A sum of squares for a Heisenberg magnet on a tree of five sites

Site i has spin sᵢ and spin vector Sᵢ (ħ = 1). Enclose the lowest eigenvalue E₀ of
  H = S₁·S₂ + S₂·S₃ + 2S₂·S₄ + 2S₄·S₅, with all spins 1/2

Bounds are rounded outwards (lower ones down, upper ones up). Percentages come from the rounded numbers as printed.

The aim is to write the energy as a constant plus squares A†A, whose means cannot be negative. Write [i j] for 4Sᵢ·Sⱼ. For spins ½, [i j]² = 3 − 2[i j] and [i j][j k] + [j k][i j] = 2[i k]. H is unchanged by the site permutation (1 3). Average the ground state over the group that this generates, and write ≃ between operators that then have equal means. Let K = 4H ≃ 2[1 2] + 2[2 4] + 2[4 5], and take
  A₁ = 8 + 5[2 4] + 9[2 5] + 3[4 5]
    A₁² = 409 + 84[2 4] + 12[2 5] + 120[4 5]
  A₂ = 8 + 2[1 2] + 2[2 3] + [2 4]
    A₂² = 91 + 24[1 2] + 24[2 3] + 14[2 4] + 8[1 3] + 4[1 4] + 4[3 4] ≃ 91 + 48[1 2] + 14[2 4] + 8[1 3] + 8[1 4]
Let W = 2A₁² + 5A₂², and compare it with the energy term by term:
operator | coefficient in W | in 120K
[1 2] | 5·48 = 240 | 240
[2 4] | 2·84 + 5·14 = 238 | 240
[4 5] | 2·120 = 240 | 240
[2 5] | 2·12 = 24 | 0
[1 3] | 5·8 = 40 | 0
[1 4] | 5·8 = 40 | 0
1 | 2·409 + 5·91 = 1273 | 0
So 120K ≃ W − 1273 + 2[2 4] − 24[2 5] − 40[1 3] − 40[1 4]. As ⟨W⟩ ≥ 0 and each bracket is −3 or 1, 4E₀ ≥ (−1273 − 6 − 24 − 40 − 40)/120 = −11.525.

For an upper bound, take 2a − 2b − 2c + d, where a = (1,2)(4,5), b = (1,5)(2,4), c = (2,3)(4,5), d = (1,3)(2,4) are products of singlets (↑↓ − ↓↑)/√2, with the free spin up. Between two of them, Sᵢ·Sⱼ is −3/4 or 3/4 times the overlap if their bonds link i to j in an odd or even number of steps, and otherwise 0. So
  ⟨a|H|a⟩ = (3/4)(−1 − 2) = −9/4
  ⟨a|b⟩ = −1/2, ⟨a|H|b⟩ = (−3/8)(−1 − 2 − 2) = 15/8
  ⟨a|c⟩ = −1/2, ⟨a|H|c⟩ = (−3/8)(−1 − 1 − 2) = 3/2
  ⟨a|d⟩ = −1/4, ⟨a|H|d⟩ = (−3/16)(−1 + 1 − 2 − 2) = 3/4
  ⟨b|H|b⟩ = (3/4)(−2) = −3/2
  ⟨b|c⟩ = 1/4, ⟨b|H|c⟩ = (3/16)(−1 − 1 − 2 − 2) = −9/8
  ⟨b|d⟩ = 1/2, ⟨b|H|d⟩ = (3/8)(−2) = −3/4
  ⟨c|H|c⟩ = (3/4)(−1 − 2) = −9/4
  ⟨c|d⟩ = −1/4, ⟨c|H|d⟩ = (−3/16)(1 − 1 − 2 − 2) = 3/4
  ⟨d|H|d⟩ = (3/4)(−2) = −3/2
and ⟨H⟩ = [4·(−9/4) − 8·(15/8) − 8·(3/2) + 4·(3/4) + 4·(−3/2) + 8·(−9/8) − 4·(−3/4) + 4·(−9/4) − 4·(3/4) − 3/2]/[4 − 8·(−1/2) − 8·(−1/2) + 4·(−1/4) + 4 + 8·(1/4) − 4·(1/2) + 4 − 4·(−1/4) + 1] = −39/14 ≤ −2.7857.

Hence −2.8813 ≤ E₀ ≤ −2.7857, a gap of 3.4% of the trial energy's depth below the spectrum's mean (at 0). Numerically (uncertified) E₀ ≈ −2.7939, so the lower bound has 91% of the slack.